Delsarte–Yudin bounds for 52 axes on ℝP² with the flat-topped repulsion exp(−(r/0.5)³)

N = 52 undirected axes in ℝ³ act as classical particles. Two at an angle θ have the distance r = sin θ. The energy E sums exp(−(r/0.5)³) over all 1326 pairs, and E₀ is its minimum. Particles may coincide.

Bounds are rounded outwards (lower ones down, upper ones up). Gaps and the slack on the trial come from the printed bounds, and shares of the slack are rounded so that they add up.

Write exp(−(r/0.5)³) as f(t), with t = cos²θ. The zonal polynomials of ℝP² are P₁ = (3t − 1)/2, P₂ = (35t² − 30t + 3)/8, P₃ = (231t³ − 315t² + 105t − 5)/16, P₄ = (6435t⁴ − 12012t³ + 6930t² − 1260t + 35)/128, P₅ = (46189t⁵ − 109395t⁴ + 90090t³ − 30030t² + 3465t − 63)/256, … By the addition theorem, each structure factor S_k = 1 + (1/26) Σ_pairs P_k(t) is a sum of squares. For h = Σ c_k P_k,
E = 1352 c₀ − 26 h(1) + Σ_pairs (f − h) + 26 Σ_(k≥1) c_k S_k,
so E₀ ≥ 1352 c₀ − 26 h(1) if h ≤ f and c₁, c₂, … ≥ 0. Numerically f = 0.125 + 0.457 P₁ + 0.384 P₂ + 0.135 P₃ − 0.0188 P₄ − 0.0448 P₅ − 0.0241 P₆ + … The negative P₄ term rules out h = f.

Linear programs find h, and interval arithmetic proves h ≤ f. The dual optimum (uncertified) gives a particle w partners at each contact point t, and its first negative S_k shows the least degree worth trying next.
degree | t (w) with w ≥ 0.01 | f(t) | lower bound | next S_k ≤ −0.002 (k ≤ 30) | seconds
1 | 0.32 (51) | 0.011 | 14 | S₂ = −18 | 0.09
2 | 0 (22.6), 0.576 (28.4) | 0.0003, 0.11 | 80.9 | S₃ = −15 | 0.09
3 | 0.08 (28.6), 0.579 (19.9), 1 (2.5) | 0.001, 0.112, 1 | 125.19 | S₆ = −3.4 | 0.08
6 | 0 (3.2), 0.097 (26.2), 0.593 (19.2), 1 (2.4) | 0.0003, 0.001, 0.125, 1 | 125.69 | S₇ = −1.6 | 0.09
8 | 0.053 (16.8), 0.137 (12.9), 0.596 (18.9), 1 (2.4) | 0.001, 0.002, 0.128, 1 | 125.93 | S₁₂ = −0.033 | 0.1
12 | 0 (0.02), 0.054 (16.8), 0.138 (12.9), 0.596 (18.9), 1 (2.4) | 0.0003, 0.001, 0.002, 0.128, 1 | 125.93 | S₂₀ = −1.5 | 0.2
20 | 0.049 (13.2), 0.086 (6), 0.143 (10.5), 0.596 (18.9), 1 (2.4) | 0.001, 0.001, 0.002, 0.128, 1 | 125.93 | – | 0.2

The best of 300 descents puts the particles on 15 sites, to within r = 0.02: 7 sites holding 4 and 8 sites holding 3. Between sites t runs from 4×10⁻⁶ to 0.668. Its S_k start 0.0085, 0.010, 0.021, 2.0, 12, 0.57. Its verified energy gives 125.93 ≤ E₀ ≤ 127.42. Random positions average 166.13, so the correlation energy (the amount that the upper bound saves) is 38.71. Relative to the correlation energy, the gap is 293% at degree 1, 120% at 2, 5.8% at 3, 4.5% at 6, 3.8% at 8, 3.8% at 12 and 3.8% at 20.

A short certificate is exactly
h = 0.11236 + 0.4085 P₁ + 0.3385 P₂ + 0.1186 P₃ + 0.0014 P₄ + 0.0134 P₆ + 0.0071 P₇,
with h ≤ f proved on 22 subintervals. It has h(1) = 0.99986 against f(1) = 1, so E₀ ≥ 125.91. Its slack on the trial is 1.51. From unrounded values, the S_k supply 36.1% of that, including S₁ (6.0%), S₂ (5.9%), S₃ (4.3%), S₄ (4.9%) and S₆ (13.3%). The table shares out the rest, assigning the trial's pairs to the nearest local minimum of f − h.
t | P₁, P₂, P₃, P₄, P₆, P₇ | f | h | pairs | share of slack
0.053 | −0.421, 0.189, −0.018, −0.11, −0.222, 0.207 | 0.00063 | 0.00063 | 427 | 3.0%
0.136 | −0.296, −0.054, 0.252, −0.283, 0.003, −0.151 | 0.00162 | 0.00162 | 319 | 1.9%
0.596 | 0.394, −0.306, −0.338, 0.114, 0.012, −0.256 | 0.12818 | 0.12816 | 514 | 58.4%
1 | 1, 1, 1, 1, 1, 1 | 1.00000 | 0.99986 | 66 | 0.6%

The same h gives E₀ ≥ 0.05618N² − 0.49993N for every N.
N | lower | trial's sites × occupancy | upper
50 | 115.45 | 5×4 + 10×3 | 116.95
51 | 120.62 | 6×4 + 9×3 | 122.19
52 | 125.91 | 7×4 + 8×3 | 127.42
53 | 131.31 | 8×4 + 7×3 | 132.75
54 | 136.82 | 9×4 + 6×3 | 138.45

Must particles come close? If all pairs have r ≥ r₀, h ≤ f is only needed there, and degree 30 gives E ≥ 126.04 for r₀ = 0.02, E ≥ 126.71 for r₀ = 0.05 and E ≥ 129.00 for r₀ = 0.1. The last exceeds the upper bound, so every ground state has a pair with r < 0.1.